A donor off centre in a square quantum well

An electron between hard walls at z = 0 and 1 has H = ½p² − 1/r, with r measured from z = 0.25 on the axis, in effective atomic units. In the continuum, enclose E, the second level with L_z = 0, measured from ½π².

Bounds are rounded outwards (lower ones down, upper ones up), with the costs Δ rounded down, and θ and the lowest K up. Percentages come from the printed bounds, and the one after “at most” is rounded up.

With ρ the distance in the plane, 1/r ≤ 1/ρ gives the two-dimensional level n = 3/2, E ≥ −2/9.

Subband n is sin(nπz). The next six subbands, 2, 3, 4, 5, 6 and 7, cost 3, 8, 15, 24, 35 and 48 times ½π² more than the lowest, or at least Δ = 14.8, 39.4, 74, 118, 172 and 236. Hydrogen's ground state gives ⟨1/r⟩ ≤ √(2⟨K⟩) for the whole kinetic energy K. The ratio of that bound to K's excess over the threshold falls as K grows. So in the higher subbands it is greatest at their lowest K, about 19.8, where it's √39.6/14.8 ≤ θ = 0.43. So 0.57Δ is left after the attraction. Let V(ρ) be the elements of 1/r from the lowest subband, with V₁ the diagonal one. Keeping that subband alone, the planar well of depth V₁ bounds E from above. Completing a square with each higher subband's remaining cost gives the deeper well W = V₁ + ΣV²/(0.57Δ), which bounds it from below. The table shows three of the V. Its W sums five, unrounded, and charges the rest of the variance to the sixth Δ.
ρ | 1/ρ | V₁ | V to 2 | V to 3 | V to 4 | variance of 1/r | W | 0.97/ρ + 0.01
0.04 | 25.0 | 6.39 | 4.5 | 1.7 | −0.65 | 33 | 9.07 | 24.3
0.07 | 14.3 | 5.28 | 3.1 | 0.85 | −0.53 | 13 | 6.50 | 13.9
0.1 | 10.0 | 4.58 | 2.3 | 0.45 | −0.42 | 6.3 | 5.23 | 9.71
0.3 | 3.33 | 2.54 | 0.56 | −0.066 | −0.074 | 0.32 | 2.57 | 3.24
0.5 | 2.00 | 1.75 | 0.21 | −0.052 | −0.013 | 0.045 | 1.75 | 1.95
0.9 | 1.11 | 1.06 | 0.050 | −0.017 | 7.1e-4 | 0.0028 | 1.06 | 1.09
2 | 0.500 | 0.494 | 0.0054 | −0.0022 | 3.4e-4 | 3.4e-5 | 0.494 | 0.495
3 | 0.333 | 0.332 | 0.0016 | −6.8e-4 | 1.2e-4 | 3.1e-6 | 0.332 | 0.333
6 | 0.167 | 0.166 | 2.1e-4 | −8.7e-5 | 1.6e-5 | 5.1e-8 | 0.166 | 0.172
10 | 0.100 | 0.100 | 4.5e-5 | −1.9e-5 | 3.6e-6 | 2.4e-9 | 0.100 | 0.107
The last column is proved to exceed W, so E ≥ −0.01 − 0.97²/(2·1.5²) ≥ −0.220. The mean squared separation along z is 1·(7/48 − 0.5/π²) ≈ 0.0952, so far out V₁ ≈ 1/ρ − 0.0476/ρ³.

Fine staircases put V₁'s level between −0.17033 and −0.16995, so E ≤ −0.16995. All the V² add up to the variance of 1/r in the lowest subband, so W's sum can stop after a few terms, with the remainder charged to the next Δ:
terms | next Δ | lower | gap/binding | seconds
0 | 14.8 | −0.17649 | 3.8% | 0.7
1 | 39.4 | −0.17496 | 2.9% | 0.7
2 | 74 | −0.17461 | 2.7% | 0.6
3 | 118 | −0.17447 | 2.7% | 0.7
5 | 236 | −0.17439 | 2.6% | 0.7
So one subband misses at most 2.7% of the binding energy, which is taken at the upper bound. The staircases' own error is 8.6% of the last gap.

The one-subband state has ⟨ρ⟩ ≈ 4.52 and ⟨V₁⟩ ≈ 0.313, and ⟨V²⟩/Δ is 0.030/14.8 ≈ 0.0020 for 2, 0.0026/39.4 ≈ 6.6e-5 for 3, 7.3e-4/74 ≈ 9.9e-6 for 4, 0.0034/118 ≈ 2.9e-5 for 5 and 0.0030/172 ≈ 1.7e-5 for 6 (uncertified).

Moving the donor (at the centre only odd n couple):
its z | θ | lower | upper | gap/binding
0.5 | 0.24 | −0.18616 | −0.18436 | 0.98%
0.375 | 0.43 | −0.18409 | −0.18025 | 2.1%
0.25 | 0.43 | −0.17439 | −0.16995 | 2.6%
0.125 | 0.43 | −0.16024 | −0.15793 | 1.5%
0 | 0.43 | −0.148511 | −0.147545 | 0.65%
−0.25 | 0.43 | −0.132896 | −0.132489 | 0.31%